Valence bonds for a Heisenberg magnet on a graph of five sites and seven bonds

Site i has spin sᵢ and spin vector Sᵢ (ħ = 1). Enclose the lowest level E₀ of total spin 1/2, for
  (a) H = S₁·S₂ + 2S₁·S₃ + 2S₁·S₄ + S₂·S₅ + 2S₃·S₄ + 2S₃·S₅ + 2S₄·S₅, with all spins 1/2
  (b) H = S₁·S₂ + S₁·S₃ + S₁·S₄ + S₂·S₅ + S₃·S₄ + S₃·S₅ + S₄·S₅, with all spins 1/2
  (c) H = 2S₁·S₂ + 3S₁·S₃ + 3S₁·S₄ + 2S₂·S₅ + 3S₃·S₄ + 3S₃·S₅ + 3S₄·S₅, with all spins 1/2
  (d) H = 2S₁·S₂ + 3S₁·S₃ + 3S₁·S₄ + 2S₂·S₅ + 2S₃·S₄ + 3S₃·S₅ + 3S₄·S₅, with all spins 1/2

(a) Let (i j) be the singlet ↑ᵢ↓ⱼ − ↓ᵢ↑ⱼ, and let the unpaired spin point up. A basis is a = (1 2)(3 4), b = (2 3)(4 5), c = (1 2)(4 5), d = (1 4)(2 3), e = (2 5)(3 4). The operator Tᵢⱼ = ½ − 2Sᵢ·Sⱼ is 1 minus the swap, and crossed bonds reduce by (1 3)(2 4) = (1 2)(3 4) + (1 4)(2 3) and (1 3)↑₂ = (1 2)↑₃ + (2 3)↑₁. It turns a, b, c, d, e into
  T₁₂: 2a, −c, 2c, −a, −a
  T₁₃: a + d, b + c, b + c, a + d, −a − b − c − d
  T₁₄: −d, −d, a + b + c + d + e, 2d, a + b + c + d + e
  T₂₅: −e, −e, a + b + c + d + e, a + b + c + d + e, 2e
  T₃₄: 2a, −e, −a, −a, 2e
  T₃₅: a + c, b + e, a + c, −a − b − c − e, b + e
  T₄₅: −c, 2b, 2c, −b, −b
Here H = 3 + K/2 with K = −T₁₂ − 2T₁₃ − 2T₁₄ − T₂₅ − 2T₃₄ − 2T₃₅ − 2T₄₅, and
  Ka = −10a + e
  Kb = −8b − c + 2d + e
  Kc = −3a − 5b − 13c − 3d − 3e
  Kd = 2a + 3b + c − 7d + e
  Ke = a − 10e

The characteristic polynomial is x⁵ + 48x⁴ + 902x³ + 8272x² + 36857x + 63360 = (x + 5)(x + 9)(x + 11)(x² + 23x + 128). The lowest root is −23/2 − √17/2 ≈ −13.5616. Hence E₀ = −11/4 − √17/4 ≈ −3.7808. The best single pairing, (1 4)(3 5), has −3, so resonance supplies about 21% of E₀.

(b) Here H = 7/4 + K/2 with K = −T₁₂ − T₁₃ − T₁₄ − T₂₅ − T₃₄ − T₃₅ − T₄₅, and
  Ka = −6a + e
  Kb = −4b + d + e
  Kc = −2a − 3b − 8c − 2d − 2e
  Kd = a + b − 4d
  Ke = a − 6e

The characteristic polynomial is x⁵ + 28x⁴ + 306x³ + 1628x² + 4205x + 4200 = (x + 3)(x + 5)²(x + 7)(x + 8). The lowest root is −8. Hence E₀ = −9/4 = −2.25. The best single pairing, (1 4)(2 5), has −3/2, so resonance supplies about 33% of E₀. An eigenvector is 2a + 2b + 3c + d + e.

(c) Here H = 19/4 + K/2 with K = −2T₁₂ − 3T₁₃ − 3T₁₄ − 2T₂₅ − 3T₃₄ − 3T₃₅ − 3T₄₅, and
  Ka = −16a + 2e
  Kb = −12b − c + 3d + 2e
  Kc = −5a − 8b − 21c − 5d − 5e
  Kd = 3a + 4b + c − 11d + e
  Ke = 2a − 16e

The characteristic polynomial is x⁵ + 76x⁴ + 2260x³ + 32784x² + 231072x + 628992 = (x + 8)(x + 14)(x + 18)(x² + 36x + 312). The lowest root is −18 − 2√3 ≈ −21.4641. Hence E₀ = −17/4 − √3 ≈ −5.9821. The best single pairing, (1 4)(3 5), has −9/2, so resonance supplies about 25% of E₀.

(d) Here H = 9/2 + K/2 with K = −2T₁₂ − 3T₁₃ − 3T₁₄ − 2T₂₅ − 2T₃₄ − 3T₃₅ − 3T₄₅, and
  Ka = −14a + 2e
  Kb = −12b − c + 3d + e
  Kc = −6a − 8b − 21c − 5d − 5e
  Kd = 2a + 4b + c − 11d + e
  Ke = 2a − 14e

The characteristic polynomial is x⁵ + 72x⁴ + 2024x³ + 27744x² + 185088x + 479232 = (x + 8)(x + 12)(x + 16)(x² + 36x + 312). The lowest root is −18 − 2√3 ≈ −21.4641. Hence E₀ = −9/2 − √3 ≈ −6.2321. The best single pairing, (1 4)(3 5), has −9/2, so resonance supplies about 28% of E₀.